How low can the lattice energy of rigid-ion Cs₄Br₂O be, over all crystal structures?

Ions are modelled as classical hard spheres with central point charges: Cs⁺ of radius 1.7 Å, Br⁻ of radius 1.95 Å and O²⁻ of radius 1.4 Å. Two ions that don't overlap have the energy Z_i Z_j/r, with r in Å, so the unit is e²/(4πε₀ Å), about 14.4 eV. The radii only define a model, which needn't reproduce a real compound. Bound E₀, the infimum of the Ewald energy per formula unit over all periodic arrangements with the composition Cs₄Br₂O, at any density and with any cell.

Bounds are rounded outwards (lower ones down, upper ones up), and the separate crystals' energies up. Gaps come from the printed bounds, as does the final percentage saved, which is rounded up.

Onsager spreads each charge over its ion's surface. By Newton's theorem no pair energy changes, and the total with the self-energies Z²/(2R) is a nonnegative field energy. So E₀ ≥ −(4/1.7 + 2/1.95 + 4/1.4)/2 ≈ −(2.3529 + 1.0256 + 2.8571)/2 ≥ −3.118. Shells of like sign may overlap, since that only lowers their repulsion. So the cations' shells can grow by δ if the anions' shrink by δ. The best δ solves 4/(1.7 + δ)² = 2/(1.95 − δ)² + 4/(1.4 − δ)², and δ = −0.25 gives E₀ ≥ −(4/1.45 + 2/2.2 + 4/1.65)/2 ≈ −(2.7586 + 0.9091 + 2.4242)/2 ≥ −3.046.

The contact distances are Cs–Cs 3.4, Cs–Br 3.65, Cs–O 3.1, Br–Br 3.9, Br–O 3.35, O–O 2.8, and the radius ratios are 0.87 and 1.21. Each structure type (or its antitype) below has its free parameters tuned within a range and is shrunk until ions touch. Only the nearest shells are listed.
type | Br around Cs | O around Cs | touching, to 0.5% | volume (Å³) | E, at most
K₂NiF₄ (c/a = 3) | 0.5 at 3.65, 2 at 4.02 | 1.5 at 3.10–3.11, 4 at 6.93–6.94 | Cs–Br, Cs–O | 358 | −2.440
spinel | 3 at 3.67, 3 at 6.28 | 1 at 3.10, 3 at 6.02 | Cs–Br, Cs–O | 385 | −2.390
The first is I4/mmm with a = 6.200 and c/a = 3.004, Br at (0, 0, 0.363), O at (0, 0, 0), Cs at (0, 1/2, 0) and (0, 0, 0.167). Separate crystals, 2 CsBr (CsCl type, −0.4829 each) + Cs₂O (fluorite type, −1.6254), give −2.591, which is lower.
The K₂NiF₄ type lies 0.606 above the better smearing bound. No shells overlap in it, so all of that is field energy.

More generally, replace each pair energy by a smooth h_ij(r) that is no larger beyond contact. If the matrix of Fourier transforms ĥ_ij(k) is positive semidefinite, the sum of h over all pairs and self-pairs is a sum of squares over k, so E₀ ≥ −[4h_CsCs(0) + 2h_BrBr(0) + h_OO(0)]/2. A semidefinite program takes h_ij as a Gaussian-smoothed pair energy plus a polynomial in r² times a Gaussian, and interval arithmetic verifies it. Its dual is the relaxed optimum, a set of neighbour shells (uncertified, and counted only above 0.02 neighbours) that no crystal need have. Gaps are relative to the best lattice energy found.
method | Br touching Cs | O touching Cs | h_CsCs(0), h_BrBr(0), h_OO(0) | lower bound | gap | seconds (per Gaussian width)
ionic radii | – | – | 0.588, 0.513, 2.857 | −3.118 | 20% | –
shifted radii | – | – | 0.6897, 0.4545, 2.4242 | −3.046 | 18% | –
degree 3 | 2.91 | 3.79 | 0.6094, 0.4358, 2.2695 | −2.790 | 7.7% | 0.4
degree 7 | 2.66 | 3.29 | 0.6081, 0.4144, 2.1937 | −2.728 | 5.3% | 0.6
degree 15 | 2.6 | 3.24 | 0.6074, 0.4127, 2.1883 | −2.722 | 5.1% | 1.3
degree 23 | 2.6 | 3.24 | 0.6073, 0.4127, 2.1883 | −2.722 | 5.1% | 2.3
So −2.722 ≤ E₀ ≤ −2.591.

nearest shells | relaxed optimum | K₂NiF₄ type
Cs around Cs | 9.55 at 3.82, 16 at 5.80 | 6 at 4.38–4.39, 2 at 5.36
Br around Cs | 2.6 at 3.65, 7.14 at 6.63 | 0.5 at 3.65, 2 at 4.02
O around Cs | 3.24 at 3.10, 9.24 at 5.99 | 1.5 at 3.10–3.11, 4 at 6.93–6.94
Br around Br | 1.09 at 7.39, 11.6 at 9.03 | 1 at 5.10, 4 at 6.08
O around Br | 4.24 at 4.89, 3.02 at 6.75 | 4 at 5.07, 1 at 6.76
O around O | 8 at 4.23, 7.74 at 6.11 | 4 at 6.20, 4 at 8.77
Without the hard cores between like charges, the gap grows by less than a hundredth of itself.

So forming Cs₄Br₂O from the separate crystals above can save at most 5.1% of their lattice energy.